Relaxation rate of a birth–death process with inflow

A count n = 0, 1, 2, … rises by one at rate b(n) = 16 (inflow) and falls by one at rate d(n) = n(n − 1) + 6n/(n² + 16) (pairwise competition + substrate-inhibited removal). Bound the generator's gap Δ, with no cut-off on n.

Bounds are rounded outwards (lower ones down, upper ones up), and the constant B in Hardy's inequality is rounded up. Percentages come from the printed bounds.

For any observable f, the differences f(n+1) − f(n) decay under a tridiagonal matrix whose row n is −d(n), a(n) = b(n) + d(n+1), −b(n+1). Constants drop out, so its lowest level is Δ. A positive trial vector with successive ratios v(n) gives Chen's Barta-type bound Δ ≥ inf κ(n), κ = a(n) − d(n)/v(n−1) − b(n+1)v(n).
With v = 1, κ = (2n⁵ + 4n⁴ + 66n³ + 58n² + 538n + 96)/[(n² + 2n + 17)(n² + 16)], and runs 6/17, 191/85, 4.12, 6.03, 7.98, 9.96, …. Its least value is at n = 0, so Δ ≥ 6/17.

From π(n+1)/π(n) = b(n)/d(n+1), the equilibrium π runs 0.00034, 0.0153, 0.0938, 0.2235, 0.2804, 0.2164, 0.1128, 0.0423, 0.0120, 0.0026, …, with median 4. Hardy's inequality gives Δ ≥ 1/(4B), where B is the largest product of a tail's probability and the resistance Σ1/(πb) between it and the median. From the unrounded π, the largest on each side are 0.109 × 0.946 for n ≤ 2 and 0.170 × 0.512 for n ≥ 6. So Δ ≥ 1/(4 × 0.104) ≥ 2.40.

To force κ ≥ x, take p(n) = b(n+1)v(n) from the pivots p(n) = a(n) − x − b(n)d(n)/p(n−1):
n | b | d | a | p at x = 7.3, rounded down | at 7.4, up
0 | 16 | 0 | 278/17 | 9.052 | 8.953
1 | 16 | 6/17 | 18.6 | 10.67 | 10.57
2 | 16 | 2.6 | 22.72 | 11.52 | 11.39
3 | 16 | 6.72 | 28.75 | 12.11 | 11.92
4 | 16 | 12.75 | 1506/41 | 12.58 | 12.22
5 | 16 | 850/41 | 607/13 | 13.02 | 12.15
6 | 16 | 399/13 | 3812/65 | 13.62 | 10.83
7 | 16 | 2772/65 | 72.6 | 15.2 | 2.196
8 | 16 | 56.6 | 8590/97 | 21.67 | −331.2
9 | 16 | 7038/97 | 3089/29 | – | –
As p(8) ≥ b(9), continue with v = 1. Then κ(9 + j) − 7.3 ≥ (20j⁵ + 867j⁴ + 15526j³ + 141811j² + 654896j + 1199524)/[10(j² + 20j + 116)(j² + 18j + 97)] ≥ 0, so Δ ≥ 7.3. The pivot −331.2 shows that a finite block has a level at or below 7.4, so Δ ≤ 7.4.

The same two tests, with x optimized:
pivots kept | tail v | Δ ≥ | Δ ≤ | width over the best upper bound | seconds
2 | 1 | 2.20 | 14.9 | 173% | 0.2
3 | 1 | 3.81 | 12.9 | 124% | 0.2
5 | 1 | 6.28 | 9.14 | 39% | 0.2
7 | 1 | 7.21 | 7.62 | 5.6% | 0.2
9 | 1 | 7.3171 | 7.340 | 0.31% | 0.2
10 | 1 | 7.32088 | 7.3247 | 0.052% | 0.2
12 | 1 | 7.32150 | 7.32157 | <0.001% | 0.2

So 7.32150 ≤ Δ ≤ 7.32157, a width of under 0.001% of the upper bound. Hardy reaches 33% of that bound, and v = 1 reaches 4.8%. The test function n has ⟨b⟩/Var n ≈ 16.0/2.04, about 1.07 times that bound (uncertified).